Ground-state energy of a 4:1:2 mixture of point ions with Z = 1, 3 and 4 in 2 dimensions

Classical point ions of the species P, Q and R, with charges Z = 1, 3 and 4, fill a plane in the proportions 4:1:2. The pair energy is Z_i Z_j/r. A rigid background of charge density −1 neutralizes them, so a formula unit takes the area 15. Bound E₀, the infimum of the energy per formula unit P₄QR₂ over all periodic arrangements, with any cell.

Bounds are rounded outwards (lower ones down, upper ones up). Gaps and other differences come from the printed bounds.

Write 1/r = ∫ exp(−τr²) dτ/√(πτ). Each Gaussian is nonnegative and so is its transform, so it contributes at least the larger of 0 and ½[15π/τ − 45], from the mean density and ΣZ² = 45, before the background removes the first term. They cross at τ = (1/3)π. Integrating gives Onsager's smearing bound, E₀ ≥ −2 × 45 × √(1/3) ≥ −51.97.

Neutral crystals can coexist as thick slabs, and their energies add. The table gives Ewald energies per particle. It has the pure crystals and the best compounds tried (overall or for this composition), whose free parameters are tuned within a range.
formula | structure type | if unmixed | change | value, at most
P | triangular | – | – | −1.960515
Q | triangular | – | – | −10.187138
R | triangular | – | – | −15.684126
PQ | checkerboard | −6.073827 | −0.013 | −6.086988
PR | checkerboard | −8.822321 | −0.036 | −8.858054
P₂Q | double rows (b/a = 2.7) | −4.702723 | −0.019 | −4.721784
P₂R | double rows (b/a = 2.63) | −6.535052 | −0.042 | −6.576806
P₂R | centred honeycomb | −6.535052 | −0.025 | −6.560013
P₄Q | squares in squares | −3.605840 | −0.015 | −3.620884
P₄R | squares in squares | −4.705237 | −0.030 | −4.735027
The lowest combination with the right composition is Q + 2 P₂R, with E ≤ −49.6479. Here P₂R is c2mm with a = 2.136 and b/a = 2.63, P at (0, 0.288), R at (0, 0).

More generally, replace each pair energy by a smooth h_ij(r) that is no larger. If the matrix of Fourier transforms ĥ_ij(k) is positive semidefinite, the sum of h over all pairs and self-pairs is a sum of squares over k, so keeping k = 0 alone gives E₀ ≥ [Σ n_i n_j ∫(h_ij − v_ij)/15 − Σ n_i h_ii(0)]/2, where n = 4, 1, 2 and v_ij is the true pair energy. A semidefinite program takes h_ij as a Gaussian-smoothed pair energy plus a polynomial in r² times a Gaussian, and interval arithmetic verifies it. Its dual is the relaxed optimum, a set of neighbour shells (uncertified, and counted only above 0.02 neighbours) that no crystal need have. The table has the nearest shell of the pairs with R. Gaps are relative to the size of the upper bound.
method | R around P | R around Q | R around R | lower bound | gap | seconds (per Gaussian width)
Gaussians | – | – | – | −51.97 | 4.7% | –
degree 3 | 2.72 at 1.65 | 4.1 at 2.07 | 1.69 at 2.23 | −49.760 | 0.23% | 1.6
degree 7 | 2.95 at 1.61 | 1.21 at 2.02 | 1.97 at 2.19 | −49.6707 | 0.046% | 1.8
degree 15 | 2.77 at 1.61 | 2.97 at 2.00 | 0.97 at 2.14 | −49.6614 | 0.027% | 4.2
degree 25 | 2.77 at 1.61 | 2.96 at 2.00 | 0.97 at 2.15 | −49.6613 | 0.027% | 8.7
So −49.6613 ≤ E₀ ≤ −49.6479. For comparison, Q has 6 Q around Q at 1.86; P₂R has 2 P around P at 1.15, 3 R around P at 1.60–1.62 and 2 R around R at 2.14.

Do the species mix? For one species with Z = 1 at density 1, the same method proves an energy ε of at least −1.9605158 per particle. By scaling, a fully separated state, whatever its crystals, has E ≥ Σ n Z^(3/2) ε ≥ −49.3975, and the pure crystals above give E ≤ −49.3974. The combination above is lower, so mixing saves between 0.2504 and 0.2639 per formula unit.